Be₂⁷⁺ at a bond length of 0.6: a moment bootstrap for the energy, and which identities to add

An electron moves around two fixed nuclei on the z axis: A, of charge 4, at z = −0.3, and B, of charge 4, at z = 0.3. Its distances are a from A and b from B. E is the ground-state energy. In atomic units, without the constant Coulomb energy between A and B,
  H = −∇²/2 + V, with V = −4/a − 4/b.
A large variational calculation gives E ≈ −16.21152 (computed), and the continuum starts at 0. The task is to prove a lower bound without a basis set.

The configurations are |a − b| ≤ 0.6 ≤ a + b. Let c = (a² + b² − 0.36)/(2ab), the cosine of the angle between the directions to A and B. The lowest state is unique and has no nodes, so it is a function of a and b that is symmetric in a and b. With Δ = ∇²,
  |∇a|² = 1, |∇b|² = 1, ∇a·∇b = c, Δa = 2/a, Δb = 2/b.

Let ψ be the lowest state, ⟨X⟩ the mean of X with weight |ψ|², and g = ∇ ln ψ. For any function f, ⟨f(H − E)⟩ = 0, which after integrating by parts reads
  ⟨f|g|²/2 + f(V − E) − Δf/4⟩ = 0.
For any vector field Y, integrating by parts gives
  ⟨Y·g + div Y/2⟩ = 0,
where div(h∇v) = ∇h·∇v + hΔv. Here Y and ∇f must stay bounded near the charges, have no jumps, and grow at most like a power, so that no boundary term is left. The bootstrap keeps a few of these identities, forgets that they come from a wave function, and allows any probability distribution of the configuration and of g that satisfies them. The bound is the lowest energy of any allowed distribution. An identity that this distribution already satisfies can't improve it alone. One that it violates may not either, if other distributions tie with it. To prove a bound, add the identities with multipliers, so that f and Y become sums. Completing the square in g gives
  ⟨f(V − E) − Δf/4 + div Y/2 − |Y|²/(2f)⟩ ≤ 0, provided that f ≥ 0.
So if the function in these brackets is nowhere negative with E₀ in place of E, then (E − E₀)⟨f⟩ ≥ 0, and E ≥ E₀. “Proved” means that this was verified rigorously for all configurations by Bernstein subdivision. Proved bounds are rounded down, and the gaps and their percentages come from the bounds and E as printed. Limits are for ε → 0⁺, and a vanishing probability can still add to a mean that is large there. The distributions are rounded, so they meet even the kept identities only to within about 3% of their terms.

Each round scans a list of 16 simple identities for single additions, taking each f with its matching Y. It also looks for groups, by adding all the identities up to some degree and, if they gain, dropping the least useful in turn. It sets aside additions that gain too little, are numerically doubtful, or would bring more than 6 new identities or 17 in all. Of the rest it keeps the one with the largest estimate of ln(old gap/new gap)/(n + 1), even if another has a better bound. Here n is the number of identities added, and the gap is to the computed E. Any other additions shown are picked afterwards, and only if their bounds are worse and don't nearly tie. The tests on the distributions also come afterwards, and play no part in the choice.

Start with (1) and (2):
  (1) f = 1: ⟨|g|²⟩/2 − 4⟨1/a⟩ − 4⟨1/b⟩ − E = 0.
  (2) Y = ∇a + ∇b: ⟨∇a·g⟩ + ⟨∇b·g⟩ + ⟨1/a⟩ + ⟨1/b⟩ = 0.
With f = 1 and Y = 4∇a + 4∇b, E ≥ −32 is proved, which leaves a gap of 16 to the computed E.
The allowed distribution with the lowest energy is about this one (computed), which no wave function has:
  probability 1 at a = 1.1, b = 0.5 (on the axis, on the side of B), with g = −4∇a − 4∇b
  probability 13ε at a = 0.6 + ε, b = ε (at B), with g = −4∇a − 4∇b

Round 1. Some of the candidate identities, tested on this distribution with E = −32:
  (3) f = a + b: ⟨(a + b)|g|²⟩/2 − ⟨1/a⟩/2 − ⟨1/b⟩/2 − 8 − 4⟨a/b⟩ − 4⟨b/a⟩ − E⟨a + b⟩ = 0.
    Here the left side is 51.2 − 0.5 − 7.5 − 8.0 − 40.0 − 1.8 + 51.2 ≈ 44.6.
  (4) Y = a∇b + b∇a: ⟨b∇a·g⟩ + ⟨a∇b·g⟩ + ⟨a/b⟩ + ⟨b/a⟩ + ⟨c⟩ = 0.
    Here the left side is −4.0 − 8.8 + 10.0 + 0.5 + 1.0 ≈ −1.3.
  (5) f = a³ + b³: ⟨(a³ + b³)|g|²⟩/2 − 3⟨a⟩ − 3⟨b⟩ − 4⟨a³/b⟩ − 4⟨a²⟩ − 4⟨b³/a⟩ − 4⟨b²⟩ − E⟨a³ + b³⟩ = 0.
    Here the left side is 46.6 − 3.3 − 1.5 − 21.9 − 4.8 − 0.5 − 1.0 + 46.6 ≈ 60.2.
  (6) Y = a³∇b + b³∇a: ⟨b³∇a·g⟩ + ⟨a³∇b·g⟩ + ⟨a³/b⟩ + ⟨b³/a⟩ + 3⟨a²c⟩/2 + 3⟨b²c⟩/2 = 0.
    Here the left side is −1.0 − 10.6 + 5.5 + 0.1 + 1.8 + 0.4 ≈ −3.8.
  (7) Y = a³∇a + b³∇b: ⟨a³∇a·g⟩ + ⟨b³∇b·g⟩ + 5⟨a²⟩/2 + 5⟨b²⟩/2 = 0.
    Here the left side is −10.6 − 1.0 + 3.0 + 0.6 ≈ −8.0.
Adding identities to those kept so far would give (computed):
  (3) and (4): E ≥ −17.4
  (5), (6) and (7): E ≥ −17.9
Keep (3) and (4). Leaving one of them out would give, for example (computed):
  (3) alone: no gain (meaning under about 1% of what is left to gain)
With f = 1 + 3.6a + 3.6b and Y = (3.72 + 20b)∇a + (3.72 + 20a)∇b, E ≥ −17.4 is proved, which leaves a gap of 1.2.
The allowed distribution with the lowest energy is about this one (computed), which no wave function has:
  probability 0.61 at a = 0.83, b = 0.23 (on the axis, on the side of B), with g = −1.73∇a − 4.22∇b
  probability 0.39 at a = 0.475, b = 0.125 (between A and B, on the side of B), with g = −1.97∇a − 4.18∇b

Round 2. Some of the candidate identities, tested on this distribution with E = −17.4:
  (8) Y = a∇a + b∇b: ⟨a∇a·g⟩ + ⟨b∇b·g⟩ + 3 = 0.
    Here the left side is −2.60 − 0.94 + 3.00 ≈ −0.54.
  (9) f = a²b + ab²: ⟨(a²b + ab²)|g|²⟩/2 − ⟨a²/b⟩/2 − 3⟨a⟩/2 − ⟨b²/a⟩/2 − 3⟨b⟩/2 − 4⟨a²⟩ − 8⟨ab⟩ − ⟨ac⟩ − 4⟨b²⟩ − ⟨bc⟩ − E⟨a²b + ab²⟩ = 0.
    Here the left side is 2.22 − 1.27 − 1.04 − 0.03 − 0.28 − 2.03 − 1.12 − 0.32 − 0.15 − 0.09 + 2.39 ≈ −1.72.
  (10) Y = a²b∇a + ab²∇b: ⟨a²b∇a·g⟩ + ⟨ab²∇b·g⟩ + 4⟨ab⟩ + ⟨a²c⟩/2 + ⟨b²c⟩/2 = 0.
    Here the left side is −0.551 − 0.166 + 0.558 + 0.166 + 0.013 ≈ 0.020.
  (11) f = ab: ⟨ab|g|²⟩/2 − ⟨a/b⟩/2 − ⟨b/a⟩/2 − 4⟨a⟩ − 4⟨b⟩ − ⟨c⟩/2 − E⟨ab⟩ = 0.
    Here the left side is 2.12 − 1.84 − 0.14 − 2.77 − 0.76 − 0.11 + 2.43 ≈ −1.07.
  (12) Y = ab∇a + ab∇b: ⟨ab∇a·g⟩ + ⟨ab∇b·g⟩ + ⟨a(3 + c)⟩/2 + ⟨b(3 + c)⟩/2 = 0.
    Here the left side is −0.64 − 0.74 + 1.20 + 0.33 ≈ 0.15.
  (13) Y = a²b∇b + ab²∇a: ⟨ab²∇a·g⟩ + ⟨a²b∇b·g⟩ + 3⟨a²⟩/2 + 3⟨b²⟩/2 + 2⟨abc⟩ = 0.
    Here the left side is −0.153 − 0.599 + 0.762 + 0.058 + 0.187 ≈ 0.255.
  (14) f = a² + b²: ⟨(a² + b²)|g|²⟩/2 − 3 − 4⟨a²/b⟩ − 4⟨a⟩ − 4⟨b²/a⟩ − 4⟨b⟩ − E⟨a² + b²⟩ = 0.
    Here the left side is 8.2 − 3.0 − 10.1 − 2.8 − 0.2 − 0.8 + 9.5 ≈ 0.8.
  (15) Y = a²∇b + b²∇a: ⟨b²∇a·g⟩ + ⟨a²∇b·g⟩ + ⟨a²/b⟩ + ⟨b²/a⟩ + ⟨ac⟩ + ⟨bc⟩ = 0.
    Here the left side is −0.18 − 2.69 + 2.53 + 0.05 + 0.32 + 0.09 ≈ 0.12.
  (16) Y = a²∇a + b²∇b: ⟨a²∇a·g⟩ + ⟨b²∇b·g⟩ + 2⟨a⟩ + 2⟨b⟩ = 0.
    Here the left side is −2.31 − 0.21 + 1.38 + 0.38 ≈ −0.76.
Adding identities to those kept so far would give (computed):
  (8): E ≥ −16.78
  (11) and (12): no gain
  (9), (10) and (13): E ≥ −16.45
  (14), (15) and (16): E ≥ −16.51
Keep (9), (10) and (13). Leaving one of them out would give, for example (computed):
  (9) and (10) alone: no gain
  (9) and (13) alone: no gain
With f = 1 + 1.905a + 1.905b + 0.01a²b + 0.01ab² and Y = (3.006 + 10.93b − 13a²b + 13ab²)∇a + (3.006 + 10.93a + 13a²b − 13ab²)∇b, E ≥ −16.45 is proved, which leaves a gap of 0.24.
The allowed distribution with the lowest energy is about this one (computed), which no wave function has:
  probability 0.565 at a = 0.648, b = 0.266 (on the side of B), with g = −1.84∇a − 3.99∇b
  probability 0.22 at a = 0.45, b = 0.15 (between A and B, on the side of B), with g = −2.04∇a − 3.82∇b
  probability 0.14 at a = 0.88, b = 0.6 (on the side of B), with g = −2∇a − 3.8∇b
  probability 0.075 at a = 0.657, b = 0.057 (on the axis, on the side of B), with g = −1.41∇a − 4.44∇b

Round 3. Some of the candidate identities, tested on this distribution with E = −16.45:
  (11) as above.
    Here the left side is 2.38 − 1.55 − 0.20 − 2.55 − 1.09 − 0.09 + 3.11 ≈ 0.01.
  (8) as above.
    Here the left side is −1.93 − 1.23 + 3.00 ≈ −0.16.
  (12) as above.
    Here the left side is −0.67 − 0.89 + 1.05 + 0.45 ≈ −0.06.
  (6) as above.
    Here the left side is −0.18 − 1.38 + 1.24 + 0.05 + 0.24 + 0.07 ≈ 0.04.
Adding identities to those kept so far would give (computed):
  (8): E ≥ −16.426
  (11) and (12): E ≥ −16.341
  (6): E ≥ −16.435
Keep (11) and (12). Leaving one of them out would give, for example (computed):
  (11) alone: no gain
  (12) alone: no gain
With f = 1 + 1.814a + 1.814b − 3ab + 0.3a²b + 0.3ab² and Y = (2.989 + 9.23b − 8ab − 4.5a²b + 6ab²)∇a + (2.989 + 9.23a − 8ab + 6a²b − 4.5ab²)∇b, E ≥ −16.345 is proved, which leaves a gap of 0.13.
The allowed distribution with the lowest energy is about this one (computed), which no wave function has:
  probability 0.3 at a = 0.648, b = 0.278 (on the side of B), with g = −1.78∇a − 3.66∇b
  probability 0.29 at a = 0.38, b = 0.22 (between A and B, on the side of B), with g = −2.33∇a − 3.2∇b
  probability 0.21 at a = 0.717, b = 0.117 (on the axis, on the side of B), with g = −1.4∇a − 4.05∇b
  probability 0.2 at a = 0.73, b = 0.73 (in the midplane), with g = −2.65∇a − 2.65∇b

Round 4. Some of the candidate identities, tested on this distribution with E = −16.345:
  (16) as above.
    Here the left side is −1.42 − 0.60 + 1.20 + 0.64 ≈ −0.18.
  (8) as above.
    Here the left side is −1.98 − 1.19 + 3.00 ≈ −0.17.
Adding identities to those kept so far would give (computed):
  (16): E ≥ −16.306
  (8): E ≥ −16.282
Keep (8). With f = 1 + 0.851a + 0.851b − 3.65ab + 1.302a²b + 1.302ab² and Y = (2.5474 − a + 5.12b − 9ab + 2.7a²b + 4.6ab²)∇a + (2.5474 + 5.12a − b − 9ab + 4.6a²b + 2.7ab²)∇b, E ≥ −16.284 is proved, which leaves a gap of 0.072.
The allowed distribution with the lowest energy is about this one (computed), which no wave function has:
  probability 0.512 at a = 0.62, b = 0.227 (on the side of B), with g = −1.62∇a − 3.46∇b
  probability 0.26 at a = 0.82, b = 0.52 (on the side of B), with g = −1.89∇a − 3.46∇b
  probability 0.17 at a = 0.42, b = 0.18 (between A and B, on the side of B), with g = −1.95∇a − 3.11∇b
  probability 0.055 at a = 0.665, b = 0.065 (on the axis, on the side of B), with g = −1.27∇a − 3.75∇b
  probability 0.003 at a = 1.6, b = 1 (on the axis, on the side of B), with g = −2.13∇a − 4.1∇b

Round 5. Some of the candidate identities, tested on this distribution with E = −16.284:
  (5) as above.
    Here the left side is 3.84 − 1.93 − 0.87 − 4.58 − 1.73 − 0.23 − 0.42 + 5.75 ≈ −0.17.
  (6) as above.
    Here the left side is −0.19 − 1.33 + 1.14 + 0.06 + 0.26 + 0.08 ≈ 0.02.
  (7) as above.
    Here the left side is −1.06 − 0.22 + 1.08 + 0.26 ≈ 0.06.
  (16) as above.
    Here the left side is −1.38 − 0.46 + 1.29 + 0.58 ≈ 0.03.
Adding identities to those kept so far would give (computed):
  (5), (6) and (7): E ≥ −16.261
  (16): E ≥ −16.279
Keep (5), (6) and (7). Leaving one of them out would give, for example (computed):
  (5) and (6) alone: E ≥ −16.279
With f = 1 + 0.386a + 0.386b − 1.6ab + 0.2a³ + 0.284a²b + 0.284ab² + 0.2b³ and Y = (2.3989 − 1.7a + 4.05b − 4.4ab + 1.1a³ − 1.04a²b + 2.5ab² + 0.2b³)∇a + (2.3989 + 4.05a − 1.7b − 4.4ab + 0.2a³ + 2.5a²b − 1.04ab² + 1.1b³)∇b, E ≥ −16.263 is proved, which leaves a gap of 0.051.
One more round was tried, but did not end in a better proved bound.

With 13 identities, the gap is 0.33% of the first one, and 0.32% of the binding energy.